Two strictly correlated electrons in a nanocrystal of 11 cubes

In continuous space, the density ρ is constant on unit cubes, listed with their lowest corners: A (1,1,0) 0.1, B (1,1,1) 0.45, C (0,0,2) 0.1, D (1,0,2) 0.15, E (2,0,2) 0.2, F (1,1,2) 0.2, G (2,1,2) 0.35, H (0,0,3) 0.05, J (1,0,3) 0.1, K (2,0,3) 0.15, L (1,1,3) 0.15. Pairs at distance d repel with w = 1/d. V is the least mean repulsion of any plan, a joint distribution of the 2 positions with density ρ.

Bounds on V are rounded outwards (lower ones down, upper ones up). Gaps come from the printed numbers.

With ∫rρ = (3.55, 2.25, 4.8) and ∫r²ρ = 23.300, the mean d² of a pair is at most 2(23.300 − 40.705/2) = 5.895, which would need a fixed centre of mass. As w is falling and convex in d², V ≥ 0.411.

A plan on cell centres becomes a continuous one, with the same distances, when all particles slide together across their cells. This one gives V ≤ 0.535:
probability | cells | d² | repulsion, rounded
0.05 | AF | 4 | 0.500
0.05 | AG | 5 | 0.447
0.05 | BE | 3 | 0.577
0.1 | BJ | 5 | 0.447
0.15 | BK | 6 | 0.408
0.15 | BL | 4 | 0.500
0.1 | CG | 5 | 0.447
0.15 | DG | 2 | 0.707
0.15 | EF | 2 | 0.707
0.05 | GH | 6 | 0.408

For a lower bound, take any plan and round each coordinate up or down at random, independently and without bias, to a mesh of spacing h. That adds a variance of h²/6 on average, so if w″ ≤ κ the repulsion rises by at most κh²/6 for each pair and axis, or κh²/2 in all. Lowering 1/d to (3c² − d²)/(2c³) for d < c makes κ = 2/c³. Whatever the plan, each cell's weight goes equally to its corners, giving node occupations m. So for any potential u on the nodes, the rounded plan costs at least the mesh bound, Σmu + min(repulsion − Σu), minimized over all their configurations. For h = 1 and c = 2.4, with an optimal u rounded:
y = 1, z = 0, x = 1, 2: m = 0.0125, 0.0125; u = 0.019, 0.036
y = 2, z = 0, x = 1, 2: m = 0.0125, 0.0125; u = 0.004, 0.019
y = 1, z = 1, x = 1, 2: m = 0.06875, 0.06875; u = 0.147, 0.164
y = 2, z = 1, x = 1, 2: m = 0.06875, 0.06875; u = 0.111, 0.147
y = 0, z = 2, x = 0, 1, 2, 3: m = 0.0125, 0.03125, 0.04375, 0.025; u = 0.073, 0.148, 0.183, 0.109
y = 1, z = 2, x = 0, 1, 2, 3: m = 0.0125, 0.1125, 0.16875, 0.06875; u = 0.109, 0.238, 0.292, 0.183
y = 2, z = 2, x = 1, 2, 3: m = 0.08125, 0.125, 0.04375; u = 0.202, 0.238, 0.147
y = 0, z = 3, x = 0, 1, 2, 3: m = 0.01875, 0.05, 0.075, 0.04375; u = 0.054, 0.129, 0.165, 0.09
y = 1, z = 3, x = 0, 1, 2, 3: m = 0.01875, 0.09375, 0.1625, 0.0875; u = 0.091, 0.219, 0.255, 0.165
y = 2, z = 3, x = 1, 2, 3: m = 0.04375, 0.0875, 0.04375; u = 0.183, 0.219, 0.129
y = 0, z = 4, x = 0, 1, 2, 3: m = 0.00625, 0.01875, 0.03125, 0.01875; u = 0, 0.054, 0.074, 0.045
y = 1, z = 4, x = 0, 1, 2, 3: m = 0.00625, 0.0375, 0.05, 0.01875; u = 0.02, 0.11, 0.128, 0.074
y = 2, z = 4, x = 1, 2: m = 0.01875, 0.01875; u = 0.075, 0.11
Rounded down, Σmu is 0.3533 and the minimum is 0.041, with particles at (2, 1, 2) and (2, 1, 2).

Finer meshes, with upper bounds from sliding plans across cells of side h (the best of which stands for V in gap/V), give
h | nodes | c | mesh bound | κh²/2, rounded up | V ≥ | V ≤ | gap/V | time
1 | 40 | 2.4 | 0.394 | 0.073 | 0.321 | 0.535 | 47% | 0.02 s
1/2 | 183 | 2.2 | 0.430 | 0.024 | 0.406 | 0.470 | 14% | 0.06 s
1/3 | 496 | 2.1 | 0.439 | 0.012 | 0.427 | 0.458 | 6.8% | 0.3 s
1/4 | 1045 | 2.1 | 0.4424 | 0.0068 | 0.4356 | 0.4545 | 4.2% | 1 s

Averages over the finest plan (uncertified):
one electron in | its partner's position | distance
A, around (1.5, 1.5, 0.5) | (1.8, 1.2, 2.7) | 2.4
B, around (1.5, 1.5, 1.5) | (2.1, 0.8, 3.2) | 2.3
C, around (0.5, 0.5, 2.5) | (2.5, 1.4, 2.4) | 2.3
D, around (1.5, 0.5, 2.5) | (2.2, 1.9, 2.2) | 2.0
E, around (2.5, 0.5, 2.5) | (1.2, 1.7, 2.2) | 2.1
F, around (1.5, 1.5, 2.5) | (2.3, 0.7, 2.2) | 2.1
G, around (2.5, 1.5, 2.5) | (0.9, 0.7, 2.3) | 2.2
H, around (0.5, 0.5, 3.5) | (2.2, 1.3, 2.2) | 2.4
J, around (1.5, 0.5, 3.5) | (1.9, 1.6, 1.7) | 2.3
K, around (2.5, 0.5, 3.5) | (1.5, 1.5, 1.7) | 2.3
L, around (1.5, 1.5, 3.5) | (1.9, 1.0, 1.6) | 2.2